Sharing out the kinetic energy in H₆⁵⁺ as a piece of the square lattice

Nuclei 1–6, each of charge 1, are fixed in the xy plane at (0,0), (1,0), (2,0), (2,1), (3,1) and (4,1), in units of 1.2. An electron in ℝ³, at distances r₁, …, r₆ from them, has H = −½Δ − 1/r₁ − … − 1/r₆ in atomic units. How well do fragments of fewer than 6 nuclei bound its ground energy E from below?

Bounds are rounded outwards (lower ones down, upper ones up). Gaps, and the percentages of them closed, come from the printed bounds.

The point group C₂h makes the sites within {1,6}, {2,5} and {3,4} equivalent. The distances are
site | to 1 | to 2 | to 3 | to 4 | to 5 | to 6
1 | 0 | 1.2 | 2.4 | 2.68 | 3.79 | 4.95
2 | 1.2 | 0 | 1.2 | 1.70 | 2.68 | 3.79
3 | 2.4 | 1.2 | 0 | 1.2 | 1.70 | 2.68

If H is an average of Hamiltonians with charges on fewer sites, E is at least the average of their ground energies, since H's ground state is a trial state for each of these fragments. If each fragment's weight is shared among its images under C₂h, it's enough to match the total charges 2 on {1,6}, 2 on {2,5} and 2 on {3,4}. Single atoms do best with charge 6 each and the weights 1/3, 1/3 and 1/3, which gives E ≥ −18. For more sites, a search with linear programs picks weights, and charges in steps of 0.5. Beyond pairs it skips some sets of sites, favouring the most spread out. Pairs are certified in spheroidal coordinates, larger fragments by Birman–Schwinger.

With nearest-neighbour pairs:
−½Δ − 3/r₁ − 3/r₂ (sites 1.2 apart) ≥ −7.520, weight 2/3
−½Δ − 3/r₃ − 3/r₄ (sites 1.2 apart) ≥ −7.520, weight 1/3
The charges add up: (2/3)(3) = 2 on {1,6}; (2/3)(3) = 2 on {2,5}; (1/3)(6) = 2 on {3,4}. So E ≥ −(2/3)(7.520) − (1/3)(7.520) ≥ −7.520.

With all pairs:
−½Δ − 3/r₁ − 3/r₄ (sites 2.68 apart) ≥ −5.641, weight 2/3
−½Δ − 3/r₂ − 3/r₅ (sites 2.68 apart) ≥ −5.641, weight 1/3
The charges add up: (2/3)(3) = 2 on {1,6}; (1/3)(6) = 2 on {2,5}; (2/3)(3) = 2 on {3,4}. So E ≥ −(2/3)(5.641) − (1/3)(5.641) ≥ −5.641.

With triples:
−½Δ − 2/r₁ − 2/r₃ − 2/r₅ (sites 2.4, 3.79, 1.70 apart) ≥ −4.160, weight 1
Its images average to H, so E ≥ −4.160.

With quadruples:
−½Δ − 1/r₁ − 1.5/r₂ − 1/r₄ − 1.5/r₅ (sites 1.2, 2.68, 3.79, 1.70, 2.68, 1.2 apart) ≥ −3.193, weight 1/6
−½Δ − 1.5/r₁ − 1.5/r₂ − 1.5/r₄ − 1.5/r₅ ≥ −4.016, weight 1/3
−½Δ − 2/r₁ − 1.5/r₃ − 1/r₄ − 1.5/r₅ (sites 2.4, 2.68, 3.79, 1.2, 1.70, 1.2 apart) ≥ −3.946, weight 1/3
−½Δ − 2/r₁ − 1.5/r₃ − 1.5/r₄ − 2/r₆ (sites 2.4, 2.68, 4.95, 1.2, 2.68, 2.4 apart) ≥ −4.226, weight 1/6
The charges add up: (1/6)(1) + (1/3)(1.5) + (1/3)(2) + (1/6)(4) = 2 on {1,6}; (1/6)(3) + (1/3)(3) + (1/3)(1.5) = 2 on {2,5}; (1/6)(1) + (1/3)(1.5) + (1/3)(2.5) + (1/6)(3) = 2 on {3,4}. So E ≥ −(1/6)(3.193) − (1/3)(4.016) − (1/3)(3.946) − (1/6)(4.226) ≥ −3.891.

All 6 nuclei together, with 12 Sturmian shells each, give −3.6728 ≤ E ≤ −3.6665 in 1.9 s. Gaps are measured from −3.6665.
fragments | site sets tried | lower | gap/(−E) | previous gap closed | added time
atoms | 3 | −18 | 391% | – | –
nearest-neighbour pairs | 3 | −7.520 | 105% | 73% | 0.1 s
all pairs | 9 | −5.641 | 54% | 49% | 0.4 s
triples | 8 | −4.160 | 13% | 75% | 10 s
quadruples | 8 | −3.891 | 6.1% | 55% | 22 s

By weight, the chosen pairs are 2.68 apart, against 2.32 over all 15 pairs. Searching again without one pair and its equivalents takes −5.641 to −5.803 for {2,5} and −5.743 for {1,4}. The pair bound lets each fragment choose its own state, with these uncertified moments:
state | ⟨−½Δ⟩ | ⟨1/r⟩ at 1,6 | ⟨1/r⟩ at 2,5 | ⟨1/r⟩ at 3,4
{1,4}, charges 3, 3 | 4.38 | 1.67 | – | 1.67
{2,5}, charges 3, 3 | 4.38 | – | 1.67 | –
all 6 | 1.0 | 0.436 | 0.804 | 1.10
On average they pay 4.38 of kinetic energy for 10.0 of attraction, where the real state pays 1.0 for 4.7.

The nuclei repel by at least 8.025, so the −7.520 from nearest-neighbour pairs, unlike the atoms' bound, puts this geometry above −0.5, the energy of hydrogen and 5 distant bare nuclei.